Closed-walk bounds for the Kitaev model on a three-coordinated tetragonal net, K = (1, 3)

Spins 1/2, with their three Pauli matrices Γ, sit on an infinite three-coordinated tetragonal net. Its 3D cell has eight sites (A1 to A8), and A8(1,0,0) is A8 shifted by (1,0,0) cells. Each cell's twelve bonds form two symmetry classes:
class 1, K₁ = 1: A1–A2, A1–A4, A2–A3, A3–A4, A5–A6, A5–A8, A6–A7, A7–A8 (making squares)
class 2, K₂ = 3: A1–A8(1,0,0), A2–A5, A3–A6(0,−1,0), A4–A7(0,−1,−1) (making dimers)
A site uses a different Γ for each of its bonds in H = Σ K ΓᵢΓⱼ. Bound the ground-state energy per site, e, without assuming a flux sector.

Bounds are rounded outwards (lower ones down, upper ones up), and any percentage after “over” down. Gaps come from the printed bounds.

Kitaev's mapping turns H into free Majorana fermions with conserved bond signs uᵢⱼ = −uⱼᵢ = ±1. For the best signs, e = −⟨|ε|⟩/2, averaged over the eigenvalues ε of Mᵢⱼ = iKuᵢⱼ. Row sums show |ε| ≤ 5. The moments μₙ = ⟨εⁿ⟩ count closed walks, and odd loops cancel against their reverses. Let w₁ be the mean product of iu around these loops, from −1 (π flux) to 1:
w₁: A1–A2–A3–A4, two squares a cell
With ΣK² = 11 at A1,
  μ₂ = 11
  μ₄ = 159 + 2w₁
  μ₆ = 2639 + 120w₁
  μ₈ = 47169 + 4448w₁

Cauchy–Schwarz gives e ≥ −√μ₂/2 ≥ −1.6584. An even polynomial that touches t = |ε| from above at 3 and 4 uses more:
  8784 + 2245t² − 62t⁴ + t⁶ − 8232t = (t − 3)²(t − 4)²(61 + 14t + t²) ≥ 0.
Averaging gives 8232⟨|ε|⟩ ≤ 26260 − 4w₁, which is at most 26264, at w₁ = −1. So e ≥ −67/42 > −1.5953.

For a trial sector, take u = 1 along each bond as listed, but −1 on A2–A5, repeated in every cell. Then w₁ = −1, and this sector has μ₄ = 157 and μ₆ = 2519. Hölder's inequality gives e ≤ −√(μ₂³/μ₄)/2 ≤ −1.4558, and polynomials under |ε| of degree 8, 12, 16, 20 and 32 give −1.5595, −1.5795, −1.5835, −1.5843 and −1.5845. An uncertified band sum is −1.5846.

Any even polynomial above |ε| on [0, 5] bounds e from below once every loop is given its worst flux. A linear program picks one of each degree, and Sturm's theorem checks it. The last two columns describe the uncertified optimum, and like the gap they use the loop relations.
degree | loop types | e ≥ | with loop relations | relative gap to −1.5845 | touches at t | w₁
2 | 0 | −1.6584 | −1.6584 | 4.7% | 3.3 | –
4 | 1 | −1.6143 | −1.6143 | 1.9% | 2.9, 5.0 | −1
6 | 1 | −1.5911 | −1.5911 | 0.42% | 2.4, 4.3 | 1
8 | 1 | −1.5874 | −1.5874 | 0.18% | 2.1, 4.0, 5.0 | −1
10 | 2 | −1.5853 | −1.5853 | 0.050% | 1.9, 3.4, 4.4 | −0.70
12 | 2 | −1.5850 | −1.5850 | 0.032% | 1.9, 3.2, 4.2, 5.0 | −1
14 | 6 | −1.5848 | −1.5847 | 0.013% | 1.8, 2.8, 3.8, 4.4 | −0.98
16 | 13 | −1.5848 | −1.5847 | 0.013% | 1.8, 2.7, 3.7, 4.3, 5.0 | −1
18 | 27 | −1.5847 | −1.5846 | 0.0063% | 1.7, 2.5, 3.3, 4.0, 4.4 | −1.00
20 | 52 | −1.5847 | −1.5846 | 0.0063% | 1.7, 2.4, 3.2, 3.9, 4.4, 5.0 | −1
The 1512 loop relations at degree 20 are among the linear inequalities that follow when two loops' signs fix that of a third.

The best lower bound is the table's entry for degree 18 with loop relations, from a separate polynomial that isn't printed. So −1.5846 ≤ e ≤ −1.5845. At degree 20 with the loop relations, w₁ ≥ −0.63 would force e ≥ −1.5844, so over 81% of those squares have π flux.